Two atoms in a one-dimensional trap with a point barrier

Atoms A and B of masses 1 and 1 move on a continuous line, each in a harmonic trap with ħ = ω = 1, at whose centre sits a fixed point barrier C. Pairs repel by gδ(x − x′), with g(AB) = 10, g(AC) = 1 and g(BC) = 3. E is the third level of even parity.

Bounds are rounded outwards (lower ones down, upper ones up); a tiny safety margin can shift even round values. Gaps come from the printed numbers.

In mass-scaled coordinates this is a plane oscillator, where a pair of reduced mass μ makes a δ line of strength γ = g√μ: 10√(1/2) = 7.0711 for AB, 1√1 = 1.0000 for AC and 3√1 = 3.0000 for BC. Each ordering fills a wedge of angle φ, with cos²φ = (1/2) × 1/1² = 1/2 (45.00°) for BAC, cos²φ = (1/2) × 1/1² = 1/2 (45.00°) for ABC and φ = 90° for ACB. Free levels are 1, 3, 3, 3, 5, 5, 5, 5, …, and hard cores on all three pairs give 1 + 180°/45.00° in ABC, so 3 ≤ E ≤ 5.

In the free states with (2, 0), (1, 1) and (0, 2) quanta along and across AB, √π V = 7.0711 × [[1, 0, 0], [0, 0, 0], [0, 0, 1/2]] + 1.0000 × [[3/8, 0.1768, 3/8], [0.1768, 3/4, 0.1768], [3/8, 0.1768, 3/8]] + 3.0000 × [[3/8, −0.1768, 3/8], [−0.1768, 3/4, −0.1768], [3/8, −0.1768, 3/8]] ≈ [[8.571, −0.354, 1.500], [−0.354, 3.000, −0.354], [1.500, −0.354, 5.036]], with eigenvalues 2.938, 4.514 and 9.155, so first order estimates 3 + 4.514/√π = 5.547, beyond even the hard-core value.

Weinstein weakens each line by letting it act on only n Hermite modes. With G their free resolvent, each negative eigenvalue of 1/γ + G(ε) is a level lifted above ε. Take ε = 3.3 and the mode exp(−x²/2), which leaves 2.8 for the motion across. On one line G = Γ(−1.15)/2Γ(−0.65) = −0.8232. Between lines √π G = Σⱼ C(2j, j) 4⁻ʲ cos²ʲφ/(2j + 1 − ε):
AB and AC: −1/2.3 − (1/4)/0.3 + (3/32)/1.7 + (5/128)/3.7 + (35/2048)/5.7 + …, so the whole series gives G = −0.6758
AB and BC: −1/2.3 − (1/4)/0.3 + (3/32)/1.7 + (5/128)/3.7 + (35/2048)/5.7 + …, so G = −0.6758
AC and BC: −1/2.3, so G = −0.2453.
On AB, AC and BC, 1/γ + G = [[0.1414 − 0.8232, −0.6758, −0.6758], [−0.6758, 1.0000 − 0.8232, −0.2453], [−0.6758, −0.2453, 0.3333 − 0.8232]], with eigenvalues −1.54, −0.022 and 0.565. Of four free levels under 3.3, two can stay, so E ≥ 3.3. At 3.35, [[−0.537, −0.602, −0.602], [−0.602, 0.321, −0.240], [−0.602, −0.240, −0.345]] lifts one of four, too few.

Rayleigh–Ritz with polynomials in each wedge's polar coordinates gives upper bounds. Gaps are relative to the shift from 3, about 1.25.
n | trial functions | lower | upper | gap | time
1 | hard cores | 3.30 | 5.00 | 136% | 0.098 s
2 | 19 | 4.16 | 4.42 | 21% | 0.14 s
4 | 61 | 4.2432 | 4.2458 | 0.21% | 0.18 s
8 | 127 | 4.24500 | 4.24562 | 0.050% | 0.27 s
16 | 271 | 4.24542 | 4.24562 | 0.016% | 0.58 s
32 | 433 | 4.245550 | 4.245610 | 0.0048% | 1.5 s
So 4.245550 ≤ E ≤ 4.245610. Eight modes give 3.942 without AB (whose trial ⟨V⟩ is 0.192), 4.089 without AC (whose trial ⟨V⟩ is 0.031) and 3.918 without BC (whose trial ⟨V⟩ is 0.312).

The same methods enclose the other low levels of this symmetry.
level | free | bounds (lower at n = 8) | all cores hard
lowest | 1 | [2.4765, 2.4777] | 1 + 180°/90.00° ≈ 3.000 in ACB
second | 3 | [3.848349, 3.848383] | 1 + 180°/45.00° ≈ 5.000 in BAC
fourth | 3 | [4.4328, 4.4355] | 3 + 180°/90.00° ≈ 5.000 in ACB
fifth | 5 | [5.000000, 5.000001] | 1 + 360°/90.00° ≈ 5.000 in ACB
sixth | 5 | [5.791836, 5.791921] | 3 + 180°/45.00° ≈ 7.000 in BAC

Scaling all couplings:
g(AB), g(AC), g(BC) | lower at n = 16 | upper
1, 0.1, 0.3 | 3.2337938 | 3.2338007
5, 0.5, 1.5 | 3.85798 | 3.85811
20, 2, 6 | 4.56476 | 4.56501
100, 10, 30 | 4.90363 | 4.90390